Saturation field of competing exchange on the bilayer kagome lattice, J = (0.5, −1)

Spins 1/2 sit on the infinite bilayer kagome lattice. Its 2D cell has six sites (A1 to A6), and A2(0,1) is A2 shifted by (0,1) cells. Each cell's 15 bonds form two symmetry classes:
class 1, J₁ = 0.5: A1–A2, A1–A2(0,1), A1–A3, A1–A3(−1,1), A2–A3, A2–A3(−1,0), A4–A5, A4–A5(−1,1), A4–A6, A4–A6(0,1), A5–A6, A5–A6(1,0) (in a layer, making separate nets)
class 2, J₂ = −1: A1–A4, A2–A6, A3–A5 (rungs, making dimers)
H = Σ J Sᵢ·Sⱼ − h Σ Sᶻᵢ counts each bond once, with ħ = 1. Bound h*, the least h at which the fully polarized state is a ground state.

Bounds are rounded outwards (lower ones down, upper ones up), and a tiny safety margin can shift even round values. Gaps come from the printed bounds.

Let p₁, p₂ average the singlet projector Π = 1/4 − S·S by class, and n average ν = 1/2 − Sᶻ. A cell's energy exceeds the polarized state's by −6p₁ + 3p₂ + 6hn. Since 0 ≤ Πᵢⱼ ≤ νᵢ + νⱼ, and the antiferromagnetic couplings sum to 2 at A1, h* ≤ 2.

Give a magnon, or one flipped spin, the amplitudes u = −1, 0, 1, −1, 1, 0 on A1, A2, A3, A4, A5, A6 in every cell. A bond's Π is then (Δu)²/2, and by class Σ(Δu)² is 8 × 1² + 4 × 2² = 24 and 0. So h* ≥ (0.5 × 24)/(2 × 4) = 3/2 = 1.5.

A search for compact bound states of two, three or four magnons found none that beats one magnon.

Spread the coefficients of −6p₁ + 3p₂ + 6hn over a cluster to make an operator W, perhaps with added terms whose weights cancel over equivalent places. If W ≥ 0, then summing its symmetry copies shows that no state lies below the polarized one, so h* ≤ h. Here is one of 5 clusters tried with tuned weights, the best trade-off of bound and simplicity in its size range:
I, a class-1 triangle with one of its nine neighbours: A1, A2, A3, A6
The table has the best h at which a search by Newton's method certified each, to 0.001, with the number of free weights in brackets.
cluster | sites | equal weights | tuned weights | added pair terms | added three-site terms | gap relative to 1.500 | seconds
I | 4 | 2.001 | 1.501 (3) | 1.501 (5) | 1.501 (6) | 0.067% | 0.2

At h = 1.51, number the sites of I from 1 to 4 and share out these weights evenly:
Π, class 1, total −6: −4 over 1–2, 2–3; −2 over 1–3
Π, class 2, total 3: 3 over 2–4
ν, total 9.06: 6.06 over 1, 3; 3 over 2; 0 over 4
With 1 to 4 flipped spins, W's lowest levels are 0.0059, 0.30, 3.0, 9.1. Interval Cholesky factorization proves W ≥ 0.0059 outside the polarized state, where it vanishes, so h* ≤ 1.51. The table's 1.501 comes from a separate certificate at that h, with the weights tuned to seven decimals.

The best upper bound is the table's entry for I with tuned weights, whose certificate isn't printed. So 1.500 ≤ h* ≤ 1.501. The two sides are only 0.001 apart.